An electron in a hexagonal nanocrystal with 8 facets

In nm, the crystal is cut out by z ≥ −5, z ≤ 4 and x + z ≤ 5, with their images under rotations by 60° about z. Bound the lowest eigenvalue λ of the continuum −∇² with hard walls, and the confinement energy 38.1λ/m meV for an effective mass of m = 0.04 electron masses.

Bounds are rounded outwards (lower ones down, upper ones up). Gaps, percentages and energies in meV come from the printed bounds.

facet | copies | corners | area | distance from (0, 0, −1) | copies×area/distance
z = −5 | 1 | (−10, −10√3/3, −5), (0, −20√3/3, −5), (10, −10√3/3, −5), (10, 10√3/3, −5), (0, 20√3/3, −5), (−10, 10√3/3, −5) | 200√3 | 4 | 50√3
z = 4 | 1 | (−1, −√3/3, 4), (0, −2√3/3, 4), (1, −√3/3, 4), (1, √3/3, 4), (0, 2√3/3, 4), (−1, √3/3, 4) | 2√3 | 5 | 2√3/5
x + z = 5 | 6 | (10, −10√3/3, −5), (10, 10√3/3, −5), (1, √3/3, 4), (1, −√3/3, 4) | 33√6 | 3√2 | 66√3

The volume is 800√3/3 + 10√3/3 + 396√3 = 666√3, and a ball of that volume has a lower level (Faber–Krahn), so λ ≥ 0.2331. A trial state that is constant on scaled copies of the surface gives λ ≤ π²Σ(area/distance)/(3×volume) ≈ π²×201.611/(3×1153.55), at most 0.5750.

The section at height z has the area S = 50√3 − 20√3 z + 2√3 z² for −5 ≤ z ≤ 4. By Faber–Krahn in the plane it costs at least V = (2.4048255…)²π/S, so the lowest level of −f″ + Vf is a lower bound. With each slab's least V, integrate −f″ + Vf = 0.295f downwards from f(4) = 0:

down to z | largest S | V ≥ | −f′/f
3.5 | 7.794 | 2.33 | 2.33
3 | 13.86 | 1.31 | 1.35
2.5 | 21.65 | 0.839 | 0.978
2 | 31.18 | 0.582 | 0.757
1.5 | 42.44 | 0.428 | 0.598
1 | 55.43 | 0.327 | 0.473
0.5 | 70.148 | 0.259 | 0.368
0 | 86.60 | 0.209 | 0.274
−0.5 | 104.8 | 0.173 | 0.186
−1 | 124.7 | 0.145 | 0.101
−1.5 | 146.4 | 0.124 | 0.013
−2 | 169.7 | 0.107 | −0.081
−2.5 | 194.9 | 0.0932 | −0.192
−3 | 221.7 | 0.0819 | −0.333
−3.5 | 250.3 | 0.0725 | −0.538
−4 | 280.6 | 0.0647 | −0.902
−4.5 | 312.6 | 0.0581 | −1.90
−5 | 346.4 | 0.0524 | −63

With no node, λ ≥ 0.295. Among states even under x → −x and y → −y, Liu's Crouzeix–Raviart bound (10058 faces) puts the first two levels above 0.320 and 0.628. Given the second, Lehmann–Goerisch turns each Ritz upper bound into a lower one, here with polynomials on 56 tetrahedra:

degree | functions | lower | upper | gap/upper | time
2 | 59 | 0.344 | 0.367 | 6.3% | 20 ms
3 | 215 | 0.3559 | 0.3571 | 0.34% | 40 ms
4 | 530 | 0.35646 | 0.35665 | 0.053% | 90 ms
6 | 1861 | 0.356566 | 0.356590 | 0.0067% | 0.5 s

With 0.356566 ≤ λ ≤ 0.356590, the energy is 339.629 to 339.652 meV, of which Faber–Krahn proves 65% and the slices 83%. The lowest level that is odd under x → −x lies in [0.59593, 0.59663], by the same method, so it is 227.97 to 228.67 meV higher.